Four estimates tested against bounds for Rydberg atoms with blockade on a sawtooth ring of four triangles

The bonds ⟨ij⟩ are 1–2, 1–3, 1–7, 1–8, 2–3, 3–4, 3–5, 4–5, 5–6, 5–7, 6–7, 7–8. Each atom is 0 or 1 (excited, at energy δ), and bonded atoms are never both excited. Each allowed flip has amplitude −g. On which side of the lowest eigenvalue E₀ do the usual estimates from three moments of a state φ fall?
  (a) g = 1; δ = −2; φ is spread over all configurations
  (b) g = 1 on sites 1, 3, 5, 7 and 2 elsewhere; δ = −2 on sites 1, 3, 5, 7 and 1 elsewhere; φ is built from a configuration of lowest energy

Bounds are rounded outwards (lower ones down, upper ones up), while estimates and Ritz values are rounded to the nearest. Percentages come from the rounded numbers as printed.

(a) No off-diagonal element is positive, so by Perron–Frobenius some ground state is nonnegative and has every symmetry. Up to the site permutations (1 3 5 7)(2 4 6 8) and (1 3)(4 8)(5 7), the amplitudes (with their weights) are ψ₁ on 00000000 (1), ψ₂ on 10000000 (4), ψ₃ on 01000000 (4), ψ₄ on 10010000 (8), ψ₅ on 10001000 (2), ψ₆ on 01010000 (4), ψ₇ on 01000100 (2), ψ₈ on 10010100 (4), ψ₉ on 01010100 (4), ψ₁₀ on 01010101 (1). The weight w counts the configurations that share an amplitude. H is symmetric for the squared norm Σ wψ², and ⟨H⟩ = Σ wψ(Hψ)/Σ wψ². On the amplitudes, H acts as
  (Hψ)₁ = −4ψ₂ − 4ψ₃
  (Hψ)₂ = −ψ₁ − 2ψ₂ − 2ψ₄ − ψ₅
  (Hψ)₃ = −ψ₁ − 2ψ₃ − 2ψ₄ − 2ψ₆ − ψ₇
  (Hψ)₄ = −ψ₂ − ψ₃ − 4ψ₄ − ψ₈
  (Hψ)₅ = −2ψ₂ − 4ψ₅
  (Hψ)₆ = −2ψ₃ − 4ψ₆ − ψ₈ − 2ψ₉
  (Hψ)₇ = −2ψ₃ − 4ψ₇ − 2ψ₉
  (Hψ)₈ = −2ψ₄ − ψ₆ − 6ψ₈
  (Hψ)₉ = −2ψ₆ − ψ₇ − 6ψ₉ − ψ₁₀
  (Hψ)₁₀ = −4ψ₉ − 8ψ₁₀

φ = (1, 1, 1, 1, 1, 1, 1, 1, 1, 1) has Hφ = (−8, −6, −8, −7, −6, −9, −8, −9, −10, −12) and H²φ = (56, 40, 64, 51, 36, 81, 68, 77, 98, 136). Its means of H, H² and H³ are −272/34, 2248/34, −19072/34, so its energy is η = −8, with variance σ² = 36/17 and third central moment κ = 32/17. In the span of φ and Hφ, the Ritz values are η + y ± √(y² + σ²) with y = κ/(2σ²), here −68/9 ± √(16/81 + 36/17) ≈ −9.077, −6.034, and φ's squared overlap with the lower state is p = [1 + y/√(y² + σ²)]/2 ≈ 0.646.

For any positive ψ, the lowest level is a weighted average of the entry-by-entry ratios Hψ/ψ, as the overlap of ψ with that nonnegative ground state shows. So the least ratio is a lower bound (Barta), while ⟨H⟩ is an upper bound. ψ = (4, 2, 6, 3, 1, 12, 11, 5, 25, 58) gives Hψ = (−32, −15, −57, −25, −8, −115, −106, −48, −243, −564), with ratios of about −8, −7.5, −9.5, −8.33, −8, −9.58, −9.64, −9.6, −9.72, −9.72. The least gives E₀ ≥ −282/29 ≥ −9.7242, and ⟨H⟩ = (−128 − 120 − 1368 − 600 − 16 − 5520 − 2332 − 960 − 24300 − 32712)/(16 + 16 + 144 + 72 + 2 + 576 + 242 + 100 + 2500 + 3364) = −8507/879 ≤ −9.6780.

Hence −9.7242 ≤ E₀ ≤ −9.6780, a gap of 2.8% of the trial energy's depth below the best unsymmetrized configuration (at −8). Numerically (uncertified) E₀ ≈ −9.6905, so the lower bound has 73% of the slack.

Set against that enclosure, the estimates from φ (with the Ritz values and p unrounded) are
  Weinstein, η − σ: −9.455, above E₀
  Temple, η − σ²/(β − η) with the upper Ritz value for β: −9.077, above E₀
  Davidson, which multiplies the lower Ritz value's gain on η by 2 − p: −9.458, above E₀
  connected moments, η − σ⁴/κ: −10.382, below E₀
Temple's formula has returned the lower Ritz value, an upper bound: it needs a β that is at most the second level. Weinstein's interval η ± σ always holds some level, but here not the lowest.

(b) Now
  (Hψ)₁ = −4ψ₂ − 8ψ₃
  (Hψ)₂ = −ψ₁ − 2ψ₂ − 4ψ₄ − ψ₅
  (Hψ)₃ = −2ψ₁ + ψ₃ − 2ψ₄ − 4ψ₆ − 2ψ₇
  (Hψ)₄ = −2ψ₂ − ψ₃ − ψ₄ − 2ψ₈
  (Hψ)₅ = −2ψ₂ − 4ψ₅
  (Hψ)₆ = −4ψ₃ + 2ψ₆ − ψ₈ − 4ψ₉
  (Hψ)₇ = −4ψ₃ + 2ψ₇ − 4ψ₉
  (Hψ)₈ = −4ψ₄ − ψ₆
  (Hψ)₉ = −4ψ₆ − 2ψ₇ + 3ψ₉ − 2ψ₁₀
  (Hψ)₁₀ = −8ψ₉ + 4ψ₁₀

φ = (0, 0, 0, 0, 1, 0, 0, 0, 0, 0) has Hφ = (0, −1, 0, 0, −4, 0, 0, 0, 0, 0) and H²φ = (4, 6, 0, 2, 18, 0, 0, 0, 0, 0). Its means of H, H² and H³ are −8/2, 36/2, −168/2, so η = −4, with σ² = 2 and κ = 4. The Ritz values are −3 ± √(1 + 2) ≈ −4.732, −1.268, and p ≈ 0.789.

ψ = (58, 31, 37, 21, 19, 25, 24, 15, 17, 13) gives Hψ = (−420, −223, −269, −150, −138, −181, −168, −109, −123, −84), with ratios of about −7.24, −7.19, −7.27, −7.14, −7.26, −7.24, −7, −7.27, −7.24, −6.46. The least gives E₀ ≥ −269/37 ≥ −7.2703, and ⟨H⟩ = (−24360 − 27652 − 39812 − 25200 − 5244 − 18100 − 8064 − 6540 − 8364 − 1092)/(3364 + 3844 + 5476 + 3528 + 722 + 2500 + 1152 + 900 + 1156 + 169) ≤ −7.2082.

Hence −7.2703 ≤ E₀ ≤ −7.2082, a gap of 1.9% of the trial energy's depth below the best unsymmetrized configuration (at −4). Numerically E₀ ≈ −7.2092, so the lower bound has 98% of the slack.

Set against that enclosure, the estimates from φ (with the Ritz values and p unrounded) are
  Weinstein: −5.414, above E₀
  Temple: −4.732, above E₀
  Davidson: −4.887, above E₀
  connected moments: −5.000, above E₀